Critical couplings of the finite-range well (1 − r)³, from Birman–Schwinger traces

In the continuum in three dimensions, H = −∇² − g v(r) (ħ = 1, mass ½), with v(r) = (1 − r)³ for r < 1 and v = 0 beyond. Bound states with ℓ = 0 appear at couplings g₁ < g₂ < …. Bound the first two from the sums Tₙ = Σⱼ gⱼ⁻ⁿ, then repeat for ℓ = 1 and for ℓ = 2.

Bounds are rounded outwards (lower ones down, upper ones up). Percentages come from the printed numbers.

At zero energy the radial function is f, with f″ + 2f′/r = −g v f and f(0) = 1. It joins 1/r at r = 1 when the Jost function D(g) = f(1) + f′(1) vanishes. In f = Σ(−g)ⁿfₙ, with f₀ = 1, the step from v fₙ to fₙ₊₁ turns r^p into r^(p+2)/((p + 2)(p + 3)). With D = Σ(−g)ⁿdₙ, so that dₙ₊₁ = ∫₀¹ r v fₙ dr:

v f₀ = 1 − 3r + 3r² − r³
f₁ = r²/6 − r³/4 + 3r⁴/20 − r⁵/30
d₁ = 1/2 − 1 + 3/4 − 1/5 = 1/20 = 0.05
v f₁ = r²/6 − 3r³/4 + 7r⁴/5 − 7r⁵/5 + 4r⁶/5 − r⁷/4 + r⁸/30
f₂ = r⁴/120 − r⁵/40 + r⁶/30 − r⁷/40 + r⁸/90 − r⁹/360 + r¹⁰/3300
d₂ = 1/24 − 3/20 + 7/30 − 1/5 + 1/10 − 1/36 + 1/300 = 1/1800 ≈ 0.0005555556
v f₂ = r⁴/120 − r⁵/20 + 2r⁶/15 − 5r⁷/24 + 19r⁸/90 − 13r⁹/90 + 221r¹⁰/3300 − 403r¹¹/19800 + 73r¹²/19800 − r¹³/3300
f₃ = r⁶/5040 − r⁷/1120 + r⁸/540 − r⁹/432 + 19r¹⁰/9900 − 13r¹¹/11880 + 17r¹²/39600 − 31r¹³/277200 + 73r¹⁴/4158000 − r¹⁵/792000
d₃ = 1/378000 ≈ 2.645503×10⁻⁶
d₄ = 1/143640000, d₅ = 1/86184000000

Decimals are shown rounded, and later steps use unrounded values. D is the determinant Π(1 − g/gⱼ) of a positive kernel, so T₁ = d₁, T₂ = d₁T₁ − 2d₂, and so on by Newton's identities:

T₂ = 1/400 − 1/900 = 1/720 ≈ 0.001388889
T₃ = 1/14400 − 1/36000 + 1/126000 = 1/20160 ≈ 0.00004960317
T₄ = 1/403200 − 1/1296000 + 1/7560000 − 1/35910000 = 5/2757888 ≈ 1.812982×10⁻⁶
T₅ ≈ 6.647599×10⁻⁸

Positivity means Tₙ^(−1/n) < g₁ < Tₙ₋₁/Tₙ. By Bonferroni's inequalities, the first zero of D cut off at order n is a lower bound for odd n and an upper one for even n. A validated node count gives 27.256905 < g₁ < 27.256906, and brackets give each printed bound's relative error, from the middle of that interval.

n | Tₙ^(−1/n) | Tₙ₋₁/Tₙ | zero at order n
1 | 20.0 (27%) | none | 20.0 (27%)
2 | 26.83 (1.6%) | 36.0 (32%) | 30.0 (10%)
3 | 27.216 (0.15%) | 28.00 (2.7%) | 27.11 (0.54%)
4 | 27.2522 (0.017%) | 27.36 (0.38%) | 27.2637 (0.025%)
5 | 27.25630 (0.0022%) | 27.273 (0.059%) | 27.25669 (0.00079%)

Four traces also define a 2×2 Ritz problem, (T₁ − gT₂)(T₃ − gT₄) = (T₂ − gT₃)², or g² − 378g + 9576 = 0. Its roots G₁ ≈ 27.306 and G₂ ≈ 350.69 give g₁ ≤ 27.306, 2.1 times closer than T₃/T₄, and g₂ ≤ 351. Taking G₂⁻⁴ ≈ 6.61×10⁻¹¹ out of T₄ raises that trace's bound from 27.25220 to g₁ ≥ 27.25245, which removes 5.3% of its error. Taking G₁⁻² ≈ 0.0013412 out of T₂ gives g₂ ≥ 144, which is 15% below the node count's g₂ ≈ 169.22.

For ℓ = 1, the divisor is (p + 2)(p + 5) and D = f(1) + f′(1)/3:
v f₀ = 1 − 3r + 3r² − r³
f₁ = r²/10 − r³/6 + 3r⁴/28 − r⁵/40
d₁ = 1/6 − 1/3 + 1/4 − 1/15 = 1/60 ≈ 0.01666667
v f₁ = r²/10 − 7r³/15 + 127r⁴/140 − 53r⁵/56 + 473r⁶/840 − 51r⁷/280 + r⁸/40
f₂ = r⁴/280 − 7r⁵/600 + 127r⁶/7560 − 53r⁷/3920 + 43r⁸/6720 − 17r⁹/10080 + r¹⁰/5200
d₂ = 1/120 − 7/225 + 127/2520 − 53/1176 + 473/20160 − 17/2520 + 1/1200 = 71/705600 ≈ 0.0001006236
d₃ ≈ 3.155408×10⁻⁷, d₄ ≈ 6.060085×10⁻¹⁰
T₂ = 1/3600 − 71/352800 = 3/39200 ≈ 0.00007653061
T₃ = 1/784000 − 71/42336000 + 44701/47221574400 = 16087/29513484000 ≈ 5.450729×10⁻⁷
T₄ ≈ 9.084548×10⁻⁹ − 7.700784×10⁻⁹ + 5.259013×10⁻⁹ − 2.424034×10⁻⁹ ≈ 4.218743×10⁻⁹
Then g² − 1110.219g + 125302.6 = 0, so 124.08 ≤ g₁ ≤ 127.6 and, from T₂, 258 ≤ g₂ ≤ 983.

For ℓ = 2, the divisor is (p + 2)(p + 7) and D = f(1) + f′(1)/5:
v f₀ = 1 − 3r + 3r² − r³
f₁ = r²/14 − r³/8 + r⁴/12 − r⁵/50
d₁ = 1/10 − 1/5 + 3/20 − 1/25 = 1/100 = 0.01
v f₁ = r²/14 − 19r³/56 + 113r⁴/168 − 1003r⁵/1400 + 87r⁶/200 − 43r⁷/300 + r⁸/50
f₂ = r⁴/504 − 19r⁵/2800 + 113r⁶/11088 − 1003r⁷/117600 + 87r⁸/20800 − 43r⁹/37800 + r¹⁰/7500
d₂ = 1/280 − 19/1400 + 113/5040 − 1003/49000 + 87/8000 − 43/13500 + 1/2500 = 2173/52920000 ≈ 0.00004106198
d₃ ≈ 9.487885×10⁻⁸, d₄ ≈ 1.418123×10⁻¹⁰
T₂ = 1/10000 − 2173/26460000 = 473/26460000 ≈ 0.00001787604
T₃ = 473/2646000000 − 2173/5292000000 + 30802259/108216108000000 ≈ 5.277713×10⁻⁸
T₄ ≈ 5.2777134×10⁻¹⁰ − 7.3402557×10⁻¹⁰ + 9.4878848×10⁻¹⁰ − 5.6724926×10⁻¹⁰ ≈ 1.752850×10⁻¹⁰
Then g² − 2326.037g + 598371.5 = 0, so 274.8 ≤ g₁ ≤ 295 and, from T₃, 418 ≤ g₂ ≤ 2032.

In these two cases node counts give g₁ ≈ 124.65 and 279.12, and g₂ ≈ 343.59 and 574.04, so g₂/g₁ goes from 6.21 to 2.76 and 2.06. Bargmann's 1/T₁ now falls short of g₁ by 52% and 64%, and T₂^(−1/2) by 8.3% and 15%. These intervals don't order the second ℓ = 0 level and the first ℓ = 2 level, which the node count puts at g ≈ 169.22 and 279.12.